Which of P, Q, G, T1 and T2 are needed: 6 electrons in 6 orbitals of thiirene with its C1–S bond stretched to 2.20 Å

Thiirene (C₂H₂S, SMILES C1=CS1, with its heavy atoms numbered from the left), with its C1–S bond stretched from 1.84 to 2.20 Å. It lies in the xy plane. Bond lengths in Å: C1–C2 1.28; C2–S 1.77. We keep 6 electrons in 6 atom-centred combinations of RHF/def2-SVP orbitals, and freeze the other 24. They are 1 = p(C1), 2 = sp(C2), 3 = sp(S), 4 = pz(C1), 5 = pz(C2), 6 = p(S).

H = Σ h_pq E_pq + ½ Σ (pq|rs)(E_pq E_rs − δ_qr E_ps), where E_pq = a_p†a_q + b_p†b_q, and a and b annihilate up and down electrons. Our bounds are for this finite model, defined by these rounded integrals, with h_pq = h_qp, (pq|rs) = (qp|rs) = (rs|pq) and all others zero. Repulsion integrals under 2 were replaced by their mean field. All energies are in millihartree.
h11 = −2121, h22 = −2541, h33 = −2193, h44 = −2041, h55 = −2205, h66 = −1946, h12 = 168, h13 = 112, h16 = −95, h23 = −400, h26 = −74, h36 = −2, h45 = −144
(11|11) = 650, (11|22) = 353, (11|33) = 282, (11|44) = 559, (11|55) = 337, (11|66) = 253, (22|22) = 788, (22|33) = 414, (22|44) = 336, (22|55) = 600, (22|66) = 327, (33|33) = 577, (33|44) = 256, (33|55) = 319, (33|66) = 457, (44|44) = 607, (44|55) = 341, (44|66) = 230, (55|55) = 624, (55|66) = 271, (66|66) = 472
(12|12) = 3, (13|13) = 3, (14|14) = 35, (16|16) = 4, (23|23) = 17, (25|25) = 56, (26|26) = 5, (34|34) = 2, (35|35) = 2, (36|36) = 41, (45|45) = 6
(11|12) = 4, (11|13) = −4, (11|16) = −11, (11|23) = 12, (11|26) = −12, (11|36) = −22, (11|45) = −5, (22|12) = 4, (22|13) = −8, (22|16) = 2, (22|23) = 27, (22|26) = −5, (22|36) = 22, (22|45) = −10, (33|12) = −3, (33|13) = −8, (33|16) = 3, (33|23) = 32, (33|26) = 2, (33|36) = 6, (33|45) = −2, (44|12) = 3, (44|16) = −11, (44|23) = 9, (44|26) = −10, (44|36) = −14, (44|45) = −4, (55|13) = −5, (55|23) = 4, (55|26) = −7, (55|36) = 11, (55|45) = −7, (66|13) = −5, (66|16) = −2, (66|23) = 10, (66|36) = 9, (66|45) = −3
(12|36) = 2, (12|45) = −2, (13|16) = −3, (13|23) = −2, (13|36) = 4, (14|25) = −5, (15|25) = −2, (16|23) = 2, (16|36) = −3, (23|26) = 3, (23|36) = 5, (24|25) = −2, (25|34) = 3, (26|36) = 3

We want the energy E of the lowest singlet to within 1. In which order should the standard conditions be added, and which make others redundant? The variational 2-RDM (two-electron reduced density matrix) lower bound, or bootstrap, is a semidefinite program. Its unknowns are the one- and two-body moments (expectation values), and it minimizes ⟨H⟩ under conditions that the true state meets. The moments that it finds, the minimizer, need not be those of any state. They can be taken real, and averaged over spin rotations and the changes of orbitals' signs that leave H unchanged. They obey the sum rules ⟨N⟩ = 6, ⟨E_pq N⟩ = 6⟨E_pq⟩ and ⟨S²⟩ = 0, with ⟨b_p†a_q S₊⟩ = 0 since S₊ = Σ a_p†b_p annihilates a singlet. The usual conditions are ⟨O†O⟩ ≥ 0 for every O that removes two electrons (the P condition), adds two (Q) or moves one (G), and each splits into a singlet and a triplet block by the spin of O. We start with G alone. We leave aside doublet T2, which is by far the largest block. At each step we try several further conditions, and keep the cheapest that meets the target, or else the cheapest that gains at least half as much as the best.

For orbital 1, say, α1 = a1†a1, β1 = b1†b1, α1′ = 1 − α1, n1 = E11, m1 = 2 − n1, q1 = n1 − 1, S1 is its spin, and s1 projects on single occupation. A configuration lists the number of electrons in each orbital. The upper bound comes from a trial state, here the lowest singlet eigenvector, at −8819.772. Its main configurations, with their weights rounded down, are 111111 16.3%, 011112 11.2%, 120111 6.7%, 110112 6.7%, 020112 6.2%, 011202 5.0%. Numbers are computed in floating point unless they are called proved. Proved bounds are rounded outwards. Unproved energies and gains can be off by 1 in their last digit, as we round them so that they add up. Working uses the printed numbers, an expectation value given without working uses the unrounded moments, and a 0 may be a small number rounded.

Step 1. G alone gives −8837.481, which leaves a gap of 17.709. We show a few of the moments, rounded, in units of 10⁻³. We mostly pick ones that differ a lot from the trial state's, or that a test below depends on.
moment | meaning | trial state | minimizer
s3 | sp(S) singly occupied | 527 | 577
s6 | p(S) singly occupied | 467 | 497
S1·S4 | spin correlation of p(C1) and pz(C1) | 21 | 6
E41² | a pair from p(C1) to pz(C1) | −12 | −136
E52² | a pair from sp(C2) to pz(C2) | −8 | −88
E63² | a pair from sp(S) to p(S) | −35 | −127
E54m4 | an electron from pz(C1) to pz(C2), times holes in pz(C1) | 415 | 403
Against the trial state, the minimizer changes the terms of H that move no electrons by −22.00. Among the others, it saves most on moving a pair from sp(C2) to pz(C2) (−4.50), then a pair from p(C1) to pz(C1) (−4.37), then a pair from sp(S) to p(S) (−3.79).

To find the numbered tests, we scan thousands of simple inequalities at the minimizer, and pick a few that it breaks, favouring short ones with a large estimated gain.

(1) This tests the amplitude for moving an electron from pz(C1) to pz(C2) with the P operators u = a4b4, v = a4b5 and w = a1b1.
⟨u†u⟩ = ⟨α4β4⟩ = 202
⟨v†v⟩ = ⟨α4β5⟩ = 332
⟨w†w⟩ = ⟨α1β1⟩ = 72
⟨u†v⟩ = ⟨b5†b4α4⟩ = 256
⟨u†w⟩ = ⟨a4†b4†b1a1⟩ = −68
⟨v†w⟩ = ⟨a4†b5†b1a1⟩ = −22
For O = 4u − 3v + 2w, ⟨O†O⟩ = 16(202) + 9(332) + 4(72) − 24(256) + 16(−68) − 12(−22) = −460, which is impossible. The trial state gives 419.

(2) This tests the amplitude for moving an electron from p(C1) to p(S) with the Q operators u = a6†b6†, v = a1†b6† and w = a3†b3†.
⟨u†u⟩ = ⟨α6′β6′⟩ = ⟨1 − α6 − β6 + α6β6⟩ = 1000 − 732 − 732 + 483 = 19
⟨v†v⟩ = ⟨α1′β6′⟩ = ⟨1 − α1 − β6 + α1β6⟩ = 1000 − 379 − 732 + 328 = 217
⟨w†w⟩ = ⟨α3′β3′⟩ = ⟨1 − α3 − β3 + α3β3⟩ = 1000 − 385 − 385 + 96 = 326
⟨u†v⟩ = ⟨−a6†a1 + a6†a1β6⟩ = −363 + 301 = −62
⟨u†w⟩ = ⟨a6†b6†b3a3⟩ = −64
⟨v†w⟩ = ⟨a1†b6†b3a3⟩ = −30
For O = 11u + 3v + 2w, ⟨O†O⟩ = 121(19) + 9(217) + 4(326) + 66(−62) + 44(−64) + 12(−30) = −1712, which is impossible. The trial state gives 1389.

Erdahl's T1 condition is ⟨O†O + OO†⟩ ≥ 0 for any sum O of products of three annihilators. The three-body terms cancel. T2 is like T1, but for products of a creator followed by two annihilators. Doublet or quartet limits O to that spin.
A condition's cost is its number of Lagrange multipliers: one for an equation or inequality, and r(r + 1)/2 for each spin block with r rows, which makes 2034 for P, Q and G. Its least eigenvalue is that of its matrix at the current minimizer, in the moments' units, with a row for each distinct product of operators. Its gain is the rise in the bound when we add it and solve again.
condition | cost | least eigenvalue | gain
singlet P | 231 | −88 | 5.845
triplet P | 120 | −2.8 | 0.229
singlet Q | 231 | −89 | 6.659
triplet Q | 120 | −2.3 | 0.382
doublet T1 | 2485 | −73 | 13.440
quartet T1 | 210 | −6.8 | 2.034
quartet T2 | 4095 | −35 | 13.303
We keep doublet T1, and the gap falls to 4.269.

Step 2. The unit is now 10⁻⁴.
moment | meaning | trial state | minimizer
q2 | excess electrons in sp(C2) | 111 | 180
q5 | excess electrons in pz(C2) | −718 | −826
S2·S3 | spin correlation of sp(C2) and sp(S) | −3192 | −3263
E52² | a pair from sp(C2) to pz(C2) | −80 | −188
E54² | a pair from pz(C1) to pz(C2) | 3142 | 3065

(3) An odd number of electrons in p(C1), sp(C2), sp(S) and p(S) leaves a net spin. With Y = q1 + q2 + q3 + q6 − 1 and T = S1 + S2 + S3 + S6, Y + 2Tz is odd, so its square is at least 1, and averaging over rotations gives 3Y² + 4T² ≥ 3.
⟨Y²⟩ = ⟨5 − 2 q1 − 2 q2 − 2 q3 − 2 q6 − s1 − s2 − s3 − s6 + 2 q1q2 + 2 q1q3 + 2 q1q6 + 2 q2q3 + 2 q2q6 + 2 q3q6⟩ = 50000 − 2(−2418) − 2(180) − 2(−2237) − 2(4628) − 5925 − 5761 − 5431 − 4773 + 2(−1028) + 2(281) + 2(−3312) + 2(−3076) + 2(−129) + 2(−1762) = 9752
⟨T²⟩ = ⟨¾ s1 + ¾ s2 + ¾ s3 + ¾ s6 + 2 S1·S2 + 2 S1·S3 + 2 S1·S6 + 2 S2·S3 + 2 S2·S6 + 2 S3·S6⟩ = ¾(5925) + ¾(5761) + ¾(5431) + ¾(4773) + 2(−474) + 2(−897) + 2(−3058) + 2(−3263) + 2(−584) + 2(109) = 83.5
⟨3Y² + 4T² − 3⟩ = 3(9752) + 4(83.5) − 30000 = −410, which is impossible. The trial state gives 236.

(4) This tests the amplitude for moving an electron from pz(C1) to pz(C2) with the P operators u = a4b5, v = a5b5 and w = a4b4.
⟨u†u⟩ = ⟨α4β5⟩ = 3248
⟨v†v⟩ = ⟨α5β5⟩ = 1291
⟨w†w⟩ = ⟨α4β4⟩ = 2046
⟨u†v⟩ = ⟨a5†a4β5⟩ = 2050
⟨u†w⟩ = ⟨b5†b4α4⟩ = 2551
⟨v†w⟩ = ⟨a5†b5†b4a4⟩ = 1532
For O = 5u − 4v − 3w, ⟨O†O⟩ = 25(3248) + 16(1291) + 9(2046) − 40(2050) − 30(2551) + 24(1532) = −1492, which is impossible. The trial state gives 249.

condition | cost | least eigenvalue | gain
singlet P | 231 | −53 | 0.951
triplet P | 120 | −18 | 0.151
singlet Q | 231 | −56 | 1.232
triplet Q | 120 | −10 | 0.106
quartet T1 | 210 | −12 | 0.316
quartet T2 | 4095 | −12 | 0.474
The last addition has cut the gain of quartet T2 from 13.303 to 0.474. We keep singlet Q, and the gap falls to 3.037.

Step 3.
moment | meaning | trial state | minimizer
S2·S4 | spin correlation of sp(C2) and pz(C1) | −169 | −209
S2·S5 | spin correlation of sp(C2) and pz(C2) | 161 | 203
S3·S5 | spin correlation of sp(S) and pz(C2) | −96 | −138
E32² | a pair from sp(C2) to sp(S) | 3048 | 2970
E52² | a pair from sp(C2) to pz(C2) | −80 | −118

condition | cost | least eigenvalue | gain
singlet P | 231 | −27 | 0.343
triplet P | 120 | −0.70 | 0.000
triplet Q | 120 | 4.0 | 0.000
quartet T1 | 210 | −12 | 0.174
quartet T2 | 4095 | −12 | 0.364
We keep singlet P, and the gap falls to 2.694.

Step 4.
moment | meaning | trial state | minimizer
S2·S4 | spin correlation of sp(C2) and pz(C1) | −169 | −208
S2·S5 | spin correlation of sp(C2) and pz(C2) | 161 | 203
S3·S5 | spin correlation of sp(S) and pz(C2) | −96 | −136
E32² | a pair from sp(C2) to sp(S) | 3048 | 2991
E52² | a pair from sp(C2) to pz(C2) | −80 | −95
Against the trial state, the minimizer changes the terms of H that move no electrons by −7.54. Among the others, it saves most on moving a pair from sp(C2) to sp(S) (−0.10), then a pair from sp(C2) to pz(C2) (−0.08), then two electrons from p(C1) and pz(C1) to sp(C2) and pz(C2) (−0.04).

condition | cost | least eigenvalue | gain
triplet P | 120 | 4.7 | 0.000
triplet Q | 120 | 3.6 | 0.000
quartet T1 | 210 | −10 | 0.091
quartet T2 | 4095 | −10 | 0.214
We keep quartet T2, and the gap falls to 2.480.

In one more step we solve with 3 conditions, but the one that we would keep narrows the gap by only 2%. We stop without it.

The bound falls short of the target.

T2′ extends T2 by letting each of its two squares add its own single annihilators, on any of the same orbitals, to O.
We are left with singlet G, triplet G, doublet T1, singlet Q, singlet P and quartet T2, which cost 8374 and leave 2.480. For comparison, P, Q and G leave 8.621, and all nine blocks leave 2.426. Adding all of T2′ to those, at a cost of 30201, would leave 0.466.

For the conditions that we kept, the Lagrange multipliers write H as a constant plus terms with nonnegative expectation values (a sum-of-squares certificate, too long to print). Rounding them and the trial state, checking in exact arithmetic and rounding the result outwards proves −8822.253 ≤ E ≤ −8819.772.
Evaluating the certificate in the trial state shows where the remaining gap is, rounded so as to add up: 1.543 in singlet G, 0.064 in triplet G, 0.325 in doublet T1, 0.084 in singlet Q, 0.068 in singlet P and 0.396 in quartet T2.